A sum of squares for the transverse-field Ising model on an infinite chain with second-neighbour bonds

Each site has a spin ½ with Pauli matrices X, Y, Z, and a string is a product of these. H is the sum of h over all shifts of the site numbers. Enclose the ground-state energy per site, e₀, for
  (a) h = −3Z₁Z₂ − 3Z₁Z₃ − 4X₁
  (b) h = −4Z₁Z₂ − 3Z₁Z₃ − X₁

Bounds are rounded outwards (lower ones down, upper ones up). Unless stated otherwise, percentages come from the rounded numbers as printed.

(a) Giving each term its own lowest eigenvalue, e₀ ≥ −10. The aim is to write the energy as a constant plus squares A†A, whose means cannot be negative. H is unchanged by shifts. Average the ground state over them, and write ≃ between operators that then have equal means. In A†A, two strings with real coefficients leave a cross term only if they commute, and a relative factor i reverses that. Take
  A₁ = 9 − 3Z₂Z₃ − 6Z₂Z₄ − 6X₂ + 2Z₃Z₄ − iY₁Z₂ − 2iY₂Z₃
    A₁†A₁ = 171 − 102Z₂Z₃ − 120Z₂Z₄ − 96X₂ + 72Z₃Z₄ + 12Y₁Y₂ ≃ 171 − 30Z₁Z₂ − 120Z₁Z₃ − 96X₁ + 12Y₁Y₂
  A₂ = 8Z₁ − 8Z₂ − 3iY₁ + 3iY₂
    A₂†A₂ = 146 − 128Z₁Z₂ − 48X₁ − 48X₂ − 18Y₁Y₂ ≃ 146 − 128Z₁Z₂ − 96X₁ − 18Y₁Y₂
Let W = 3A₁†A₁ + 2A₂†A₂, and compare it with the energy term by term:
operator | coefficient in W | in 120h
Z₁Z₂ | 3·(−30) + 2·(−128) = −346 | −360
Z₁Z₃ | 3·(−120) = −360 | −360
X₁ | 3·(−96) + 2·(−96) = −480 | −480
Y₁Y₂ | 3·12 + 2·(−18) = 0 | 0
1 | 3·171 + 2·146 = 805 | 0
So 120h ≃ W − 805 − 14Z₁Z₂. As ⟨W⟩ ≥ 0 and no string's mean exceeds 1 in size, e₀ ≥ (−805 − 14)/120 = −6.825.

For an upper bound, take these blocks side by side (unnormalized, with Z = 1 on ↑), repeated every two sites:
  6|↑⟩ + |↓⟩ on site 1, with ⟨X₁⟩ = 12/37, ⟨Z₁⟩ = 35/37
  6|↑⟩ + |↓⟩ on site 2, with ⟨X₂⟩ = 12/37, ⟨Z₂⟩ = 35/37
A term's mean is the product of its parts' means in the blocks. The terms of h and of its shift by 1 give e₀ ≤ [−3·(35/37)·(35/37) − 3·(35/37)·(35/37) − 4·(12/37) − 3·(35/37)·(35/37) − 3·(35/37)·(35/37) − 4·(12/37)]/2 = −9126/1369 ≤ −6.6661.

Hence −6.825 ≤ e₀ ≤ −6.6661, a gap of 2.4% of the trial energy's depth below the spectrum's mean (at 0). A ring of 12 sites gives −6.674 (uncertified). Of the unrounded lower bound's slack in that ring, in shares rounded to add up, the squares in turn hold 87%, 4%, and the leftover terms 9%.

(b) Term by term, e₀ ≥ −8. Average as before. Take
  A₁ = 8 − 8Z₁Z₃ + 2iZ₁Y₃ − iZ₂Y₃
    A₁†A₁ = 133 − 128Z₁Z₃ − 32X₃ + 16Z₁Z₂X₃ − 4Z₁Z₂ ≃ 133 − 128Z₁Z₃ − 32X₁ + 16Z₁Z₂X₃ − 4Z₁Z₂
  A₂ = 8 − 8Z₂Z₃ + iY₂Z₃ + iZ₁Y₃
    A₂†A₂ = 130 − 128Z₂Z₃ − 16X₂ − 16Z₁Z₂X₃ ≃ 130 − 128Z₁Z₂ − 16X₁ − 16Z₁Z₂X₃
Let W = A₁†A₁ + A₂†A₂:
operator | in W | in 48h
Z₁Z₂ | −4 − 128 = −132 | −192
Z₁Z₃ | −128 | −144
X₁ | −32 − 16 = −48 | −48
Z₁Z₂X₃ | 16 − 16 = 0 | 0
1 | 133 + 130 = 263 | 0
So 48h ≃ W − 263 − 60Z₁Z₂ − 16Z₁Z₃. Thus e₀ ≥ (−263 − 60 − 16)/48 = −113/16 = −7.0625.

For an upper bound, take the uniform mixture with Z₁Z₂ = Z₁Z₃ = 1, repeated every two sites. Only products of the fixed strings have nonzero means, so ⟨X₁⟩ = ⟨X₂⟩ = 0, ⟨Z₂Z₃⟩ = ⟨Z₂Z₄⟩ = 1. The terms of h and of its shift by 1 give e₀ ≤ [−4 − 3 − 4 − 3]/2 = −7.

Hence −7.0625 ≤ e₀ ≤ −7, a gap of 0.89% of the trial energy's depth below the spectrum's mean (at 0). A ring of 12 sites gives −7.036. The squares hold 41%, 29%, and the leftover terms 30%.